Pairing of 6 active electrons in Hückel levels of a truncated icosahedron: quasi-spin bounds

Above a frozen core, the model keeps four levels (t_1u, t_1g, h_g, t_2u) at ε = 0, 0.24, 1.16, 1.3 (in model units), with room for Ω = 3, 3, 5, 3 time-reversed pairs. All 6 electrons are paired (seniority 0). With p_j pairs in level j, and S₊ = Σ S_j₊ creating a pair in any state,
H = 0.48 p₂ + 2.32 p₃ + 2.6 p₄ − G S₊S₋, G = 0.05.
Bound the lowest energy E in this sector.

Bounds are rounded outwards (lower ones down, upper ones up), and the terms that go into them to the safe side. Gaps come from the printed numbers, unless stated otherwise.

The levels are quasi-spins 3/2, 3/2, 5/2, 3/2, with S_j₊S_j₋ = p_j(Ω_j − p_j + 1). The Fermi sea p = (3, 0, 0, 0) gives E ≤ 0 − 0.05·(3·1) = −0.15. The total quasi-spin is ≤ 7, so its Casimir gives S₊S₋ ≤ 3·12 = 36 and E ≥ 0 − 0.05·36 = −1.8. The state φ that attains 36 fills each level to 3/14, and has energy (3/14)·20.84 − 1.8 ≤ 2.6658.

Schur complement. The state φ draws 3 of 14 places without replacement, so its energy variance is (3·11/13)·[47.8832/14 − (20.84/14)²] ≤ 3.05729. Orthogonal to φ the quasi-spin is ≤ 6, so S₊S₋ ≤ 2·11 and H ≥ 0 − 0.05·22 = −1.1. With φ's energy rounded down, the lower root of (2.66571 − E)(−1.1 − E) = 3.05729 gives E ≥ −1.7867.

Two-level pieces. Write H as a sum of three pieces, each with one step of the spectrum and a share of G, so that E is at least the sum of their minima. With q pairs above level k, a piece is tridiagonal in q, for two quasi-spins that Perron–Frobenius makes maximal.
k | piece | quasi-spins | q | lowest ≥
1 | 0.48 q − 0.024 S₊S₋ | 3/2, 11/2 | 0 to 3 | −0.16720
2 | 1.84 q − 0.0255 S₊S₋ | 3, 4 | 0 to 3 | −0.34277
3 | 0.28 q − 0.0005 S₊S₋ | 11/2, 3/2 | 0 to 3 | −0.01358
Piece 1 has diagonal (−0.072, 0.12, 0.408, 0.792) and off-diagonal −0.024·(√33, √80, 9). Shifted by 0.16720, its pivots are 0.0952, 0.0875, 0.0488, 0.0029 > 0.
Piece 2 has diagonal (−0.306, 1.381, 3.17, 5.061) and off-diagonal −0.0255·(√96, √140, √108). Shifted by 0.34277, its pivots are 0.0368, 0.0261, 0.0224, 2.3 > 0.
Piece 3 has diagonal (−0.0135, 0.2685, 0.5525, 0.8385) and off-diagonal −0.0005·(9, √80, √33). Shifted by 0.01358, its pivots are 8.00×10⁻⁵, 0.0290, 0.565, 0.85 > 0.
Summing all three, E ≥ −0.5236.

Barta. No off-diagonal element of H is positive, so E is at least the least local energy Hψ/ψ of any ψ > 0. With the amplitude Π x_j^p_j on each placement of the 3 pairs, Hψ/ψ = Σ 2ε_j p_j − G[3 + (Σ p_j/x_j)(Σ (Ω_j − p_j) x_j)]. For x = 1, 0.33, 0.092, 0.083, the five lowest of the 20 fillings p and the highest are
(3, 0, 0, 0): 0 − 0.05·(3 + 3·1.699) ≥ −0.4049
(0, 0, 3, 0): 6.96 − 0.05·(3 + 32.6087·4.423) ≥ −0.4015
(0, 0, 2, 1): 7.24 − 0.05·(3 + 33.78733·4.432) ≥ −0.3973
(0, 3, 0, 0): 1.44 − 0.05·(3 + 9.09091·3.709) ≥ −0.3960
(0, 0, 1, 2): 7.52 − 0.05·(3 + 34.96596·4.441) ≥ −0.3942
(1, 0, 0, 2): 5.2 − 0.05·(3 + 25.09639·3.533) ≥ 0.6167
So E ≥ −0.4049.

Cauchy–Schwarz. With weights w = 0.451, 0.377, 0.112, 0.06 of sum 1, S₊S₋ ≤ Σ S_j₊S_j₋/w_j, so H ≥ Σ f_j(p_j) with convex f_j:
f₁ = −(0.05/0.451) p(4 − p), increments −0.3326, −0.1109, 0.1109
f₂ = 0.48 p − (0.05/0.377) p(4 − p), increments 0.0821, 0.3474, 0.6126
f₃ = 2.32 p − (0.05/0.112) p(6 − p), increments 0.0879, 0.9807, 1.8736, 2.7664, 3.6593
f₄ = 2.6 p − (0.05/0.06) p(4 − p), increments 0.1000, 1.7667, 3.4333
The 3 smallest increments end at 0.0821 (next: 0.0879) and give p = (2, 1, 0, 0), so E ≥ −0.44346 + 0.08212 + 0 + 0 ≥ −0.3614.

The projected BCS state (S₁₊ + 0.22 S₂₊ + 0.046 S₃₊ + 0.041 S₄₊)³|0⟩/3! has a squared norm of about 1.51, the t³ coefficient of (1 + t)³ (1 + 0.0484 t)³ (1 + 0.002116 t)⁵ (1 + 0.001681 t)³. It has ⟨p⟩ ≈ 2.64, 0.321, 0.0244, 0.0116 and, from unrounded values, Σ 2ε_j⟨p_j⟩ ≤ 0.241001 and ⟨S₊S₋⟩ ≥ 10.649719, so E ≤ 0.241001 − 0.05·10.649719 ≤ −0.29148. Barta's least and greatest local energies Hψ/ψ for a converged ψ > 0 (20 components, 10 ms) give −0.29486 ≤ E ≤ −0.29485, with ⟨p⟩ ≈ 2.64, 0.326, 0.0258, 0.0123. That upper bound is a gain of 0.14485 on the sea, of which this projected state misses 2.3%.

The column G = 0.05 gives the gap from each lower bound above to −0.29485, as a share of that gain. The other two use their own gains, and retuned, unrounded bounds.
method | G = 0.0125 | G = 0.05 | G = 0.2 | time
Casimir | 7831% | 1039% | 103% | <1 ms
Schur | 16431% | 1030% | 51% | <1 ms
two-level pieces | 203% | 158% | 7.0% | 30 ms
Barta | 174% | 76% | 5.2% | 30 ms
Cauchy–Schwarz | 0.30% | 46% | 36% | 50 ms